Temple and Schur bounds for Fe₄ as a sulfide-bridged cubane

All 4 sites are Fe²⁺ (s = 2). H = Σ J Sᵢ·Sⱼ over 6 bonds (model values, cm⁻¹):
J = 170 on 1–3
J = 150 on 2–3
J = 100 on 1–2
J = 50 on 1–4, 2–4, 3–4
Bound E(S), the lowest energy of total spin S, and find the ground state's spin.

Bounds are rounded outwards (lower ones down, upper ones up), and the squared elements w and the terms of Schur's sum are rounded up. Errors and differences come from the printed numbers.

With S(…) summing spins, H is H₀ = 100 S₁·S₂ + 150 S(1,2)·S₃ + 50 S(1,2,3)·S₄ plus V = 20 S₁·S₃. If S(1,2) and S(1,2,3) have spins a and b, H₀ has Kambe's levels ε = −25 a(a+1) + 50 b(b+1) + 25 S(S+1) − 1200. Also 20 S₁·S₃ ≥ −20×2×(2 + 1) = −120.

By Weyl, a sector's nth level is at least its nth ε − 120; ρ is this bound for n = 2. Its first Kambe state has ⟨H⟩ = η ≥ E, where each bond of V adds J × projection factors × the dot product of the groups it joins. V's squared elements w to other states follow from 6j symbols, and only nonzero ones are listed. Temple gives E ≥ η − Σw/(ρ − η) if η < ρ. The Schur complement gives E ≥ L if L < ρ and Σ w/(ε − 120 − L) ≤ η − L.

S = 0, 5 multiplets: (a, b) = (4, 2) at ε = −1400, (3, 2) at −1200, (2, 2) at −1050, (1, 2) at −950, …
  η = −1400 + 20×(1/2)×(−10) = −1500, and ρ = −1320.
  To (3, 2) at −1200: w = 20²×9/7 < 514.3
  Temple: E ≥ −1500 − 514.3/180 ≥ −1502.86.
  Schur: L = −1502.82 works, as 514.3/182.82 ≤ 2.814 ≤ 2.82.

S = 1, 12 multiplets: (a, b) = (3, 1) at ε = −1350, (4, 2) at −1350, (2, 1) at −1200, (3, 2) at −1150, …
  η = −1350 + 20×(1/2)×(−8) = −1430. The lowest ε is degenerate, so Weyl's E ≥ −1470 stands.

Diagonalization certifies −1502.15897 ≤ E(0) ≤ −1502.15896. Errors from that upper end, relative to η − E ≈ −1500 + 1502.15896 = 2.15896, with Schur and Ritz keeping the lowest Kambe states exactly:
  Weyl: ≥ −1520 (826%)
  Temple: ≥ −1502.86 (32%)
  1 state: ≥ −1502.82 (31%), ≤ −1500 (100%)
  2 states: ≥ −1502.1681 (0.42%), ≤ −1502.124 (1.6%)
  3 states: ≥ −1502.15908 (<0.01%), ≤ −1502.15850 (0.021%)
Second-order perturbation theory, −1500 − 514.3/200 ≈ −1502.57, is too low by 19% of η − E.

For other spins Weyl gives E(2) ≥ −1370 from (3, 1), E(3) ≥ −1220 from (3, 1), E(4) ≥ −1020 from (4, 2), and no less for the rest. So S = 0 is lowest, by between −1470 + 1502.15896 = 32.15896 and −1430 + 1502.15897 = 72.15897 cm⁻¹.